Seven impenetrable particles of unequal masses

Point particles of masses 4, 3, 4, 3, 3, 4 and 4 keep that order in a hard box of length 1. H = −Σ(1/mᵢ)∂ᵢ², and ψ vanishes at every contact, so this is a billiard in a 7-simplex. Bound its ground energy E, in units of π².

Bounds are rounded outwards (lower ones down, upper ones up). Percentages come from the printed bounds.

Equal masses m are free fermions with E = 140/m, and adding mass lowers E, so 35 ≤ E ≤ 140/3.

Let s₀, …, s₇ be the gaps. Their product φ is positive, and its local energy Hφ/φ, whose minimum is a lower bound (Barta), is 1/(2s₀s₁) + 2/(3s₁s₂) + 1/(2s₂s₃) + 2/(3s₃s₄) + 2/(3s₄s₅) + 1/(2s₅s₆) + 1/(2s₆s₇). Apply AM–GM with the weights (8, 7, 6, 7, 7, 5, 8)/48. The resulting monomial is least at s = (8, 15, 13, 13, 14, 12, 13, 8)/96, so π²E ≥ 8×48³/(8¹⁶·12¹²·13³⁹·14¹⁴·15¹⁵·20⁵·21²¹·24⁶·32¹⁶)^(1/48), or E ≥ 24.35.

Dropping the kinetic energy of every (k + 1)-th particle turns it into a wall that may stand anywhere. A block between walls costs e/length², and by Hölder the blocks together cost at least (Σ∛e)³. Unequal blocks are triangles and tetrahedra, certified by finite elements. Their e and all cube roots are rounded down.

k | frozen particles | blocks' masses and e | cost
1 | 1, 3, 5, 7 | (3) 1/3; (3) 1/3; (4) 1/4 | (0.693 + 0.693 + 0.629)³ ≥ 8.181
1 | 2, 4, 6 | (4) 1/4; (4) 1/4; (3) 1/3; (4) 1/4 | (0.629 + 0.629 + 0.693 + 0.629)³ ≥ 17.17
2 | 1, 4, 7 | (3, 4) 1.450; (3, 4) 1.450 | (1.131 + 1.131)³ ≥ 11.57
2 | 2, 5 | (4) 1/4; (4, 3) 1.450; (4, 4) 5/4 | (0.629 + 1.131 + 1.077)³ ≥ 22.83
2 | 3, 6 | (4, 3) 1.450; (3, 3) 5/3; (4) 1/4 | (1.131 + 1.185 + 0.629)³ ≥ 25.54
3 | 1, 5 | (3, 4, 3) 4.304; (4, 4) 5/4 | (1.626 + 1.077)³ ≥ 19.74
3 | 2, 6 | (4) 1/4; (4, 3, 3) 4.237; (4) 1/4 | (0.629 + 1.618 + 0.629)³ ≥ 23.78
3 | 3, 7 | (4, 3) 1.450; (3, 3, 4) 4.237 | (1.131 + 1.618)³ ≥ 20.77
3 | 4 | (4, 3, 4) 3.835; (3, 4, 4) 3.888 | (1.565 + 1.572)³ ≥ 30.87

Each particle moves in k of its k + 1 rows, so E ≥ 8.181 + 17.17 ≥ 25.35, E ≥ (11.57 + 22.83 + 25.54)/2 ≥ 29.97 and E ≥ (19.74 + 23.78 + 20.77 + 30.87)/3 ≥ 31.72. From above, try Πsᵃ, with a power a for each gap.

gap | adjacent Σ1/m | a | Σ(1/m)/(2a − 1) | mean s
s₀ | 1/4 | 5/4 | 1/6 | 3.5/31 = 0.113
s₁ | 1/4 + 1/3 = 7/12 | 3/2 | 7/24 | 4/31 = 0.129
s₂ | 1/3 + 1/4 = 7/12 | 3/2 | 7/24 | 4/31 = 0.129
s₃ | 1/4 + 1/3 = 7/12 | 3/2 | 7/24 | 4/31 = 0.129
s₄ | 1/3 + 1/3 = 2/3 | 3/2 | 1/3 | 4/31 = 0.129
s₅ | 1/3 + 1/4 = 7/12 | 3/2 | 7/24 | 4/31 = 0.129
s₆ | 1/4 + 1/4 = 1/2 | 3/2 | 1/4 | 4/31 = 0.129
s₇ | 1/4 | 5/4 | 1/6 | 3.5/31 = 0.113

With Σ(2a + 1) = 31 and the fourth column's sum, Dirichlet's integral gives π²E ≤ 30×29×(25/12)/4. A polynomial factor improves on it:

degree | terms | E ≤ | excess over 35.00 | time
0 | 1 | 45.92 | 31% | 4 ms
1 | 8 | 45.17 | 29% | 4 ms
2 | 36 | 42.38 | 21% | 5 ms
3 | 120 | 41.50 | 19% | 10 ms

So 35.00 ≤ E ≤ 41.50, where the lower bound is the equal-mass one, which no later step beats. The last trial state has the mean gaps (0.100, 0.132, 0.133, 0.135, 0.140, 0.134, 0.126, 0.100).